The order of the low levels of He₆¹⁰⁺ (triangular prism, R = 1.25 bohr)

Two electrons move in the continuum around fixed nuclei: a right triangular prism with every edge R has He(1), He(2) and He(3) at its base, and He(4), He(5) and He(6) above them in that order, where R = 1.25. In atomic units Ĥ = h₁ + h₂ + 1/r₁₂, with h = −∇²/2 − 2/r_He(1) − 2/r_He(2) − 2/r_He(3) − 2/r_He(4) − 2/r_He(5) − 2/r_He(6). Energies omit the nuclear repulsion, 9·4/1.25 + 6·4/1.7678 ≈ 42.376. The point group is D3h, with He(1) at (0.72, 0, −0.63) and the others placed by symmetry. Levels are numbered 1¹A₁′, 2¹A₁′, … in each sector. How much of their order can be proved?

Bounds are rounded outwards (lower ones down, upper ones up). Gaps come from the printed numbers.

The states of h below −3.96 are counted by the eigenvalues above 1 of its Birman–Schwinger kernel. Expanding that in 1710 Sturmians, with a bound on the rest, shows that eigenvalue number 21 is at most 0.986, so there are only 20: 4×a₁′ + 3×a₂″ + 4×e′ + 2×e″ + a₂′. Gaussian orbitals |i⟩ approximate those, and 2×a₁′ + e′ more allow for correlation. Bounds on their residuals prove h ≥ Σ eᵢ|i⟩⟨i| − 3.96(1 − P), where P projects on all 24. These are the main ones used below, with their radius about the centre of charge and their e:

orbital | √⟨r²⟩ | e
1a₁′ | 0.879 | −10.656
1a₂″ | 1.05 | −9.099
1e′ | 1.07 | −8.679
1e″ | 1.20 | −7.262
2a₁′ | 1.4 | −6.233
3a₁′ | 1.4 | −5.902
2e′ | 1.4 | −5.897

Without repulsion a configuration has its bare energy, the sum of its e. A state with an electron outside P is only known to lie above −10.656 − 3.96 = −14.616, a ceiling on every bound from these orbitals. Bazley's projection restores part of the repulsion: by Cauchy–Schwarz, 1/r₁₂ is at least the operator that is (Q r₁₂ Q)⁻¹ on a set Q of configurations and 0 elsewhere, so that replacement lowers every level. Here Q holds all 576 products, and the true Ĥ in the same space gives upper bounds (32 s). Each gap is relative to the level's distance below the one-electron ion at −10.654.

level | leading configuration (uncertified) | its bare energy | lower | upper | gap
1¹A₁′ | (1a₁′)² 98% | −10.656 − 10.656 = −21.312 | −20.323 | −20.272 | 0.53%
1³A₂″ | 1a₁′ 1a₂″ over 99% | −10.656 − 9.099 = −19.755 | −19.042 | −19.020 | 0.26%
1¹A₂″ | 1a₁′ 1a₂″ 98% | −10.656 − 9.099 = −19.755 | −18.693 | −18.585 | 1.4%
1³E′ | 1a₁′ 1e′ over 99% | −10.656 − 8.679 = −19.335 | −18.604 | −18.581 | 0.29%
1¹E′ | 1a₁′ 1e′ 97% | −10.656 − 8.679 = −19.335 | −18.336 | −18.248 | 1.2%
2¹A₁′ | (1a₂″)² 95% | −9.099 − 9.099 = −18.198 | −17.358 | −17.293 | 0.98%
1¹E″ | 1a₁′ 1e″ 59% | −10.656 − 7.262 = −17.918 | −17.269 | −17.242 | 0.41%
1³E″ | 1a₁′ 1e″ 95% | −10.656 − 7.262 = −17.918 | −17.187 | −17.132 | 0.85%
2³E″ | 1a₂″ 1e′ 95% | −9.099 − 8.679 = −17.778 | −17.031 | −16.994 | 0.58%
2¹E″ | 1a₂″ 1e′ 57% | −9.099 − 8.679 = −17.778 | −16.742 | −16.566 | 3.0%
1³A₂′ | (1e′)² over 99% | −8.679 − 8.679 = −17.358 | −16.655 | −16.626 | 0.49%
2¹E′ | (1e′)² 92% | −8.679 − 8.679 = −17.358 | −16.570 | −16.517 | 0.90%
3¹A₁′ | (1e′)² 92% | −8.679 − 8.679 = −17.358 | −16.438 | −16.332 | 1.9%
1³A₁′ | 1a₁′ 2a₁′ 99% | −10.656 − 6.233 = −16.889 | −16.191 | −16.154 | 0.67%
4¹A₁′ | 1a₁′ 2a₁′ 96% | −10.656 − 6.233 = −16.889 | −16.051 | −15.953 | 1.8%
2³A₁′ | 1a₁′ 3a₁′ 99% | −10.656 − 5.902 = −16.558 | −15.877 | −15.847 | 0.58%
2³E′ | 1a₁′ 2e′ 99% | −10.656 − 5.897 = −16.553 | −15.858 | −15.822 | 0.70%
5¹A₁′ | 1a₁′ 3a₁′ 94% | −10.656 − 5.902 = −16.558 | −15.791 | −15.716 | 1.5%
3¹E′ | 1a₁′ 2e′ 93% | −10.656 − 5.897 = −16.553 | −15.783 | −15.710 | 1.4%
3³E′ | 1a₂″ 1e″ 99% | −9.099 − 7.262 = −16.361 | −15.717 | −15.673 | 0.88%
4¹E′ | 1a₂″ 1e″ 91% | −9.099 − 7.262 = −16.361 | −15.492 | −15.352 | 3.0%
1¹A₁″ | 1e′ 1e″ over 99% | −8.679 − 7.262 = −15.941 | −15.370 | −15.342 | 0.60%

The same calculation puts every other level at −15.331 or above, so exactly 7·1 + 6·2 + 4·3 + 5·6 = 61 states lie lower, counting each level's spin and spatial degeneracy. The proved order is 1¹A₁′ < 1³A₂″ < {1¹A₂″, 1³E′} < 1¹E′ < 2¹A₁′ < 1¹E″ < 1³E″ < 2³E″ < {2¹E″, 1³A₂′, 2¹E′} < 3¹A₁′ < 1³A₁′ < 4¹A₁′ < {2³A₁′, 2³E′} < {5¹A₁′, 3¹E′, 3³E′} < {4¹E′, 1¹A₁″}, with chains of overlapping enclosures in braces. Within braces, 1³A₂′ lies below 2¹E′.

Separate Temple–Lehmann bounds with correlated Gaussians narrow 1¹A₁′ to [−20.278239, −20.278020], 1³A₂″ to [−19.022578, −19.022362], 1¹A₂″ to [−18.601171, −18.600808], 1³E″ to [−17.1423, −17.1402] and 2³E″ to [−17.0003, −16.9980].

Where one configuration makes up at least half of both a triplet and a singlet of the same symmetry, the best of these enclosures test Hund's rule. The means are those of the pure configuration in each spin:

configuration | levels | ⟨r₁₂⟩ | ⟨1/r₁₂⟩ | singlet − triplet | lower level
1a₁′ 1a₂″ | 1³A₂″, 1¹A₂″ | 1.51, 1.04 | 0.743, 1.23 | [0.421191, 0.421770] | triplet
1a₁′ 1e′ | 1³E′, 1¹E′ | 1.47, 1.11 | 0.764, 1.16 | [0.245, 0.356] | triplet
1a₁′ 1e″ | 1³E″, 1¹E″ | 1.42, 1.37 | 0.796, 0.985 | [−0.1288, −0.0997] | singlet
1a₂″ 1e′ | 2³E″, 2¹E″ | 1.43, 1.38 | 0.786, 0.985 | [0.2560, 0.4343] | triplet
1a₁′ 2a₁′ | 1³A₁′, 4¹A₁′ | 1.54, 1.47 | 0.752, 0.973 | [0.103, 0.238] | triplet
1a₁′ 3a₁′ | 2³A₁′, 5¹A₁′ | 1.59, 1.55 | 0.726, 0.848 | [0.056, 0.161] | triplet
1a₁′ 2e′ | 2³E′, 3¹E′ | 1.54, 1.50 | 0.745, 0.845 | [0.039, 0.148] | triplet
1a₂″ 1e″ | 3³E′, 4¹E′ | 1.65, 1.32 | 0.691, 1.05 | [0.181, 0.365] | triplet